C–H stretches of dimethyl selenide with 3 quanta

In dimethyl selenide (SMILES C[Se]C), take 3 C–H bonds that share their C atom, namely those of one CH₃ group, and no other motion. With Δrᵢ a bond's extension and Morse parameters a = (1.93, 1.96, 1.96) Å⁻¹, let xᵢ = aᵢΔrᵢ ∈ ℝ, pᵢ = −i∂/∂xᵢ and yᵢ = 1 − exp(−xᵢ). Masses, angles and B3LYP/def2-SVP force constants, rounded, give in cm⁻¹

H = 67.5p₁² + 69.7(p₂² + p₃²) − 3.48(p₁p₂ + p₁p₃) − 3.71p₂p₃ + 36500y₁² + 35000(y₂² + y₃²) + 160(y₁y₂ + y₁y₃) + 260y₂y₃.

With eigenvalues E₀ ≤ E₁ ≤ … counted by multiplicity, enclose the cluster E₁₀ to E₁₉, in which the bonds share 3 quanta. All claims are about this model, not about experiment.

Bounds, including derived ones and the highest Ritz value, are rounded outwards (lower ones down, upper ones up), and the fraction paid for each cross term is rounded up. Percentages come from the printed numbers.

Uncoupled, the Morse levels are 3139.267(v + ½) − 67.5(v + ½)² for bond 1 and 3123.780(v + ½) − 69.7(v + ½)² for bonds 2, 3. In products of those states the cluster's diagonal energies are 13250.7 for |300⟩; 13501.5 for |210⟩, |201⟩; 13477.3 for |120⟩, |102⟩; 13617.3 for |111⟩; 13178.1 for |030⟩, |003⟩; 13458.0 for |021⟩, |012⟩. Moving one quantum gives elements such as ⟨300|H|210⟩ = −54.5, ⟨210|H|201⟩ = −33.4, ⟨210|H|120⟩ = −63.0, ⟨210|H|111⟩ = −46.2 and ⟨120|H|111⟩ = −45.5; for harmonic bonds 1 and 2 with a single quantum it would be −1.74·22.83 + 80/22.83 = −36.2, where 22.83 is the geometric mean of √(36500/67.5) and √(35000/69.7). The eigenvalues of this block are the usual local-mode estimate, and are not bounds.

To count levels, pay for each cross term out of its two squares (2|ab| ≤ a² + b²). That leaves (0.948, 0.947, 0.947) of the pᵢ² terms and (0.994, 0.993, 0.993) of the yᵢ² terms, so H is at least a sum of Morse oscillators with levels 3047.373(v + ½) − 63.99(v + ½)² for bond 1 and 3029.214(v + ½) − 66.0059(v + ½)² for bonds 2, 3. It gives E₁₀ ≥ 12799.4, which is 347 too low. But it has just 20 states with at most 3 quanta, and the lowest of the others, |004⟩, proves E₂₀ ≥ 15300.6.

That is 1636 above the highest Ritz value in those 20 products, 13664.86, so Temple's inequality, with that Ritz vector's variance, gives E₁₉ ≥ 13656.57. For the other levels it would divide by spacings inside the cluster. Lehmann's method needs only the outer gap: if (H − λ)(H − 15300.6) is negative on a j-dimensional space, then E_(20−j) > λ. The table gives the distance between Lehmann's and Ritz's bounds before rounding (but with their floating-point margins), for three levels and for the widest in the cluster, which is also given relative to the cluster's spread of 516.

quanta in the basis | functions | E₀ | E₁₀ | E₁₉ | widest | widest/spread | time
≤ 3 | 20 | 0.0041 | 9.7 | 8.2 | 16 | 3.1% | 50 ms
≤ 5 | 56 | 5.2×10⁻⁵ | 1.7 | 1.2 | 2.3 | 0.45% | 100 ms
≤ 7 | 120 | 1.8×10⁻⁶ | 0.033 | 0.025 | 0.037 | 0.0072% | 200 ms
≤ 9 | 220 | 8.3×10⁻⁷ | 0.0013 | 0.00074 | 0.0014 | 0.00027% | 800 ms

The best enclosures are 4641.03095 ≤ E₀ ≤ 4641.03096 and the following. The last column is the Ritz state's weight on products with all quanta in one bond, uncertified.

level | enclosure | block's eigenvalue | which is | weight
E₁₀ | [13146.1362, 13146.1376] | 13149.42 | too high | 0.87
E₁₁ | [13156.2876, 13156.2891] | 13159.38 | too high | 0.94
E₁₂ | [13219.7077, 13219.7089] | 13222.87 | too high | 0.87
E₁₃ | [13361.2056, 13361.2071] | 13365.09 | too high | 0.16
E₁₄ | [13431.3483, 13431.3494] | 13434.59 | too high | 0.06
E₁₅ | [13439.0564, 13439.0575] | 13442.32 | too high | 0.04
E₁₆ | [13525.2168, 13525.2178] | 13527.30 | too high | 0.02
E₁₇ | [13547.3599, 13547.3608] | 13549.34 | too high | 0.03
E₁₈ | [13581.2480, 13581.2488] | 13583.02 | too high | 0.001
E₁₉ | [13662.4695, 13662.4703] | 13664.63 | too high | 0.005

The same calculation encloses the lower clusters. The lowest 3 levels of a cluster span [110.53, 110.54] with 1 quantum, [76.989, 76.990] with 2 and [73.570, 73.573] with 3. So for these C–H bonds the span provably shrinks from 1 to 3 quanta.

Gaps and ratios use the printed bounds unless stated. Intermediate decimals and uncertified values are each rounded from full precision.